Nine impenetrable particles of unequal masses

Point particles of masses 1, 3, 6, 3, 4, 3, 3, 3 and 4 keep that order in a hard box of length 1. H = −Σ(1/mᵢ)∂ᵢ², and ψ vanishes at every contact, so this is a billiard in a 9-simplex. Bound its ground energy E, in units of π².

Bounds are rounded outwards (lower ones down, upper ones up). Percentages come from the printed bounds.

Equal masses m are free fermions with E = 285/m, and adding mass lowers E, so 95/2 ≤ E ≤ 285.

Let s₀, …, s₉ be the gaps. Their product φ is positive, and its local energy Hφ/φ, whose minimum is a lower bound (Barta), is 2/(s₀s₁) + 2/(3s₁s₂) + 1/(3s₂s₃) + 2/(3s₃s₄) + 1/(2s₄s₅) + 2/(3s₅s₆) + 2/(3s₆s₇) + 2/(3s₇s₈) + 1/(2s₈s₉). Apply AM–GM with the weights (8, 3, 3, 4, 3, 4, 4, 4, 5)/38. The resulting monomial is least at s = (8, 11, 6, 7, 7, 7, 8, 8, 9, 5)/76, so π²E ≥ 8×38³/(5⁵·6⁶·7²¹·8³²·9¹²·11¹¹·12¹⁹·18³·20⁵)^(1/38), or E ≥ 62.10.

Dropping the kinetic energy of every (k + 1)-th particle turns it into a wall that may stand anywhere. A block between walls costs e/length², and by Hölder the blocks together cost at least (Σ∛e)³. Unequal blocks are triangles and tetrahedra, certified by finite elements. Their e and all cube roots are rounded down.

k | frozen particles | blocks' masses and e | cost
1 | 1, 3, 5, 7, 9 | (3) 1/3; (3) 1/3; (3) 1/3; (3) 1/3 | (0.693 + 0.693 + 0.693 + 0.693)³ ≥ 21.30
1 | 2, 4, 6, 8 | (1) 1; (6) 1/6; (4) 1/4; (3) 1/3; (4) 1/4 | (1 + 0.550 + 0.629 + 0.693 + 0.629)³ ≥ 42.91
2 | 1, 4, 7 | (3, 6) 1.214; (4, 3) 1.450; (3, 4) 1.450 | (1.066 + 1.131 + 1.131)³ ≥ 36.85
2 | 2, 5, 8 | (1) 1; (6, 3) 1.214; (3, 3) 5/3; (4) 1/4 | (1 + 1.066 + 1.185 + 0.629)³ ≥ 58.41
2 | 3, 6, 9 | (1, 3) 3.111; (3, 4) 1.450; (3, 3) 5/3 | (1.459 + 1.131 + 1.185)³ ≥ 53.79
3 | 1, 5, 9 | (3, 6, 3) 3.907; (3, 3, 3) 14/3 | (1.575 + 1.671)³ ≥ 34.20
3 | 2, 6 | (1) 1; (6, 3, 4) 3.381; (3, 3, 4) 4.237 | (1 + 1.500 + 1.618)³ ≥ 69.83
3 | 3, 7 | (1, 3) 3.111; (3, 4, 3) 4.304; (3, 4) 1.450 | (1.459 + 1.626 + 1.131)³ ≥ 74.93
3 | 4, 8 | (1, 3, 6) 6.090; (4, 3, 3) 4.237; (4) 1/4 | (1.826 + 1.618 + 0.629)³ ≥ 67.56

Each particle moves in k of its k + 1 rows, so E ≥ 21.30 + 42.91 ≥ 64.21, E ≥ (36.85 + 58.41 + 53.79)/2 ≥ 74.52 and E ≥ (34.20 + 69.83 + 74.93 + 67.56)/3 ≥ 82.17. From above, try Πsᵃ, with a power a for each gap.

gap | adjacent Σ1/m | a | Σ(1/m)/(2a − 1) | mean s
s₀ | 1 | 7/4 | 2/5 | 4.5/41 = 0.110
s₁ | 1 + 1/3 = 4/3 | 2 | 4/9 | 5/41 = 0.122
s₂ | 1/3 + 1/6 = 1/2 | 3/2 | 1/4 | 4/41 = 0.098
s₃ | 1/6 + 1/3 = 1/2 | 3/2 | 1/4 | 4/41 = 0.098
s₄ | 1/3 + 1/4 = 7/12 | 3/2 | 7/24 | 4/41 = 0.098
s₅ | 1/4 + 1/3 = 7/12 | 3/2 | 7/24 | 4/41 = 0.098
s₆ | 1/3 + 1/3 = 2/3 | 3/2 | 1/3 | 4/41 = 0.098
s₇ | 1/3 + 1/3 = 2/3 | 3/2 | 1/3 | 4/41 = 0.098
s₈ | 1/3 + 1/4 = 7/12 | 3/2 | 7/24 | 4/41 = 0.098
s₉ | 1/4 | 5/4 | 1/6 | 3.5/41 = 0.085

With Σ(2a + 1) = 41 and the fourth column's sum, Dirichlet's integral gives π²E ≤ 40×39×(1099/360)/4. A polynomial factor improves on it:

degree | terms | E ≤ | excess over 82.17 | time
0 | 1 | 120.7 | 47% | 7 ms
1 | 10 | 119.0 | 45% | 7 ms
2 | 55 | 110.3 | 34% | 10 ms
3 | 220 | 108.1 | 32% | 0.1 s

So 82.17 ≤ E ≤ 108.1, where the lower bound is that of k = 3. The last trial state has the mean gaps (0.115, 0.128, 0.094, 0.093, 0.097, 0.098, 0.102, 0.102, 0.097, 0.074).